The best order of 6 unequal ions on a ring

6 classical particles move on a circle of radius 1: 3 of kind A (charge q = 2), 1 of kind B (charge q = 3), 1 of kind C (charge q = 6) and 1 of kind D (charge q = 9). A pair at chord distance r adds qq′/r. Find the order in the ground state, and enclose its energy E₀.

Bounds, including the cost of other orders, are rounded outwards (lower ones down, upper ones up), and the closest rival's energy down and its slack up. Percentages come from the printed bounds.

Clusters first. Each pair is best off diametrically opposite, which gives AA 3 × 2, AB 3 × 3, AC 3 × 6, AD 3 × 9, BC 1 × 9, BD 1 × 13.5, CD 1 × 27. So E₀ ≥ 109.5. The sum of a triple's three such pair energies has the minimum (certified as below) AAA 6.928 (×1), AAB 9.206 (×3), AAC 15.816 (×3), AAD 22.265 (×3), ABC 20.409 (×3), ABD 28.524 (×3), ACD 46.755 (×3), BCD 56.052 (×1). Each pair lies in 4 triples, and dividing the total by 4 gives E₀ ≥ 122.97. The 15 clusters of 4, divided by 6, give 133.66. The 6 clusters of 5, divided by 4, give 142.85.

In a fixed cyclic order a pair's angle θ stays between 0 and 2π, and with r = 2 sin(θ/2) its energy has a second derivative of at least (1/8)qq′. Under shifts δ with Σqδ = 0, the pairs' Taylor terms ½ × (1/8)qq′(δ − δ′)² add up to (3/2)Σqδ², as Σq = 24. So trial angles with net torques G (per radian) bound their whole order by E ≥ E_trial − Σ (1/6)G²/q. Take AACBAD at 0, 41, 101, 169, 216, 288 degrees. For each later particle, a row gives the distance, the pair energy and the torque on that particle, each calculated from the angles.
A₁ | 0.7, 5.7109, 7.637 | 1.543, 7.7758, 3.205 | 1.991, 3.0139, 0.145 | 1.902, 2.1029, −0.342 | 1.176, 15.3117, −10.537
A₂ | 1, 12, 10.392 | 1.798, 3.3378, 0.814 | 1.998, 2.0019, 0.044 | 1.668, 10.7928, −3.572
C₃ | 1.118, 16.0946, 11.931 | 1.687, 7.1141, 2.266 | 1.996, 27.0505, −0.827
B₄ | 0.797, 7.5235, 8.651 | 1.723, 15.668, 4.615
A₅ | 1.176, 15.3117, 10.537
particle | G | slack
A₁ | −0.108 | 0.00097
A₂ | −0.041 | 0.00014
C₃ | 0.227 | 0.0014
B₄ | −0.376 | 0.0079
A₅ | 0.082 | 0.00056
D₆ | 0.216 | 0.00086
The rows' pair energies sum to 33.9152 + 28.1325 + 50.2592 + 23.1915 + 15.3117. The minimum for AACBAD is therefore in [150.798, 150.811].

trial for AACBAD | lower | upper | gap/E₀
equal spacing | 131 | 154 | 15%
equilibrium rounded to 5° | 150.26 | 150.90 | 0.42%
equilibrium rounded to 1° | 150.798 | 150.811 | 0.0086%
equilibrium rounded to 0.1° | 150.80801 | 150.80854 | 0.00035%
Measured from the final upper bound, the cluster bounds leave 27%, 18%, 11% and 5.3%.

The closest rival, ABACAD, taken at 0, 46.5, 92.4, 152.3, 214.6, 288.2, has the torques −0.007, 0.032, −0.016, −0.037, 0.015, 0.013, so it can't go below its energy less its slack, 150.8560 − 0.0002 = 150.8558. Certifying all 10 orders (up to rotation and reflection) at their equilibria, in interval arithmetic, took 0.02 s.
rank | order | spacings, each to the nearest degree | E, at least
1 | AACBAD | 41, 60, 68, 47, 72, 72 | 150.80847
2 | ABACAD | 47, 46, 60, 62, 74, 72 | 150.8560
3 | AACABD | 41, 60, 60, 47, 80, 72 | 150.8681
4 | AABCAD | 40, 45, 67, 62, 74, 71 | 150.936
5 | AABDAC | 40, 46, 79, 74, 62, 59 | 151.016
6 | AAACBD | 40, 39, 59, 69, 81, 71 | 151.074
7 | AABACD | 40, 45, 45, 60, 99, 71 | 151.460
8 | AABADC | 39, 45, 46, 72, 99, 60 | 151.480
9 | AAABCD | 39, 38, 45, 67, 99, 71 | 151.592
10 | AAABDC | 39, 38, 45, 79, 99, 59 | 151.671
The first equilibrium's energy is at most 150.80848. So 150.80847 ≤ E₀ ≤ 150.80848, and the ground state is AACBAD. Any inequivalent order costs at least 0.047 more, about 0.031% of E₀.